Making a bootstrap see the offset charge of a Cooper-pair box with Josephson energy −8 cos φ + 0.25 cos 3φ + cos 4φ

An island has H = 4(n − g)² + V in units of e²/2C, with V = −8 cos φ + 0.25 cos 3φ + cos 4φ and offset charge g = 0.4. The phase has period 2π, and n = −i d/dφ counts Cooper pairs, with no cut-off. Bound the ground energy E₀.

Bounds, including those on ε and the shift, are rounded outwards (lower ones down, upper ones up). Gaps and percentages come from the printed numbers.

The charging energy is 4n² − 3.2n + 0.64. With u = exp(iφ), n − g has the same commutators as n, so squares alone can't prove more than the ground energy at g = 0. But charges are integers, which makes P = n(n − 1) nonnegative.

The bound that ignores the offset is min ε, where ε is the local energy of any exp F at g = 0. Take
  F = 1.01 cos φ − 0.04 cos 3φ
  ∂F = −1.01 sin φ + 0.12 sin 3φ
  ε = −2.069 − 3.96 cos φ + 2.525 cos 2φ − 1.19 cos 3φ + 0.5152 cos 4φ + 0.0288 cos 6φ
A sum of squares proves ε ≥ −4.57, so E₀ ≥ −4.57. With more harmonics,
  F = 1.3 cos φ − 0.13 cos 2φ − 0.01 cos 4φ
  ε = −3.5184 − 1.448 cos φ + 1.2584 cos 2φ − 0.894 cos 3φ + 0.4952 cos 4φ − 0.208 cos 5φ + 0.0416 cos 6φ + 0.0032 cos 8φ
Now ε ≥ −4.47, so E₀ ≥ −4.47. On the charge states −1, 0, 1, 2,
  H = [7.84, −4, 0, 0.125; −4, 0.64, −4, 0; 0, −4, 1.44, −4; 0.125, 0, −4, 10.24],
and the vector (0.33, 1, 0.88, 0.24) gives E₀ ≤ −4.199.

Level L imposes ⟨O†O⟩ ≥ 0 on products of up to L of V's exponentials, or up to L − 1 and one charge, and ⟨O†PO⟩ ≥ 0 on products of up to L − 1. The duals are checked exactly. The gap is the distance to the best upper bound, relative to the shift E₀(g) − E₀(0) ≈ 0.0198.

L | free moments | lower bound without P | with P | gap | seconds
1 | 13 | −4.712 | −4.712 | 24 | 0.01
2 | 38 | −4.259 | −4.249 | 0.53 | 0.05
3 | 62 | −4.25825583 | −4.238489291 | 1.0×10⁻⁶ | 0.2

A trial state with |n| ≤ 30 gives E₀ ≤ −4.238489271. At g = 0, the last bound without P and a similar trial state put E₀(0) in [−4.25825583, −4.258255523], so the shift lies in [0.019766232, 0.019766559]. At level 2 the heaviest term with P is about 0.80 O†PO, with O ≈ 1 − 0.3u − 0.3u⁻¹, rounded to tenths and without any smaller terms.

kept at level 3 (selected cases) | lower bound | part of the full gain
no P | −4.25826 | 0%
only ⟨P⟩ ≥ 0 | −4.25826 | 0%
⟨O†PO⟩ with up to one exponential | −4.24856 | 49.1%
everything | −4.23849 | 100%

The last optimum without P has ⟨n⟩ = g and ⟨n(n − 1)⟩ = 0.17, so ⟨P⟩ ≥ 0 by itself doesn't exclude it.

As the offset varies:

g | E₀, from level 3 and a trial state
0.1 | [−4.2561888, −4.2561878]
0.2 | [−4.2507544, −4.2507534]
0.3 | [−4.2439935, −4.2439933]
0.5 | [−4.2363786, −4.2363785]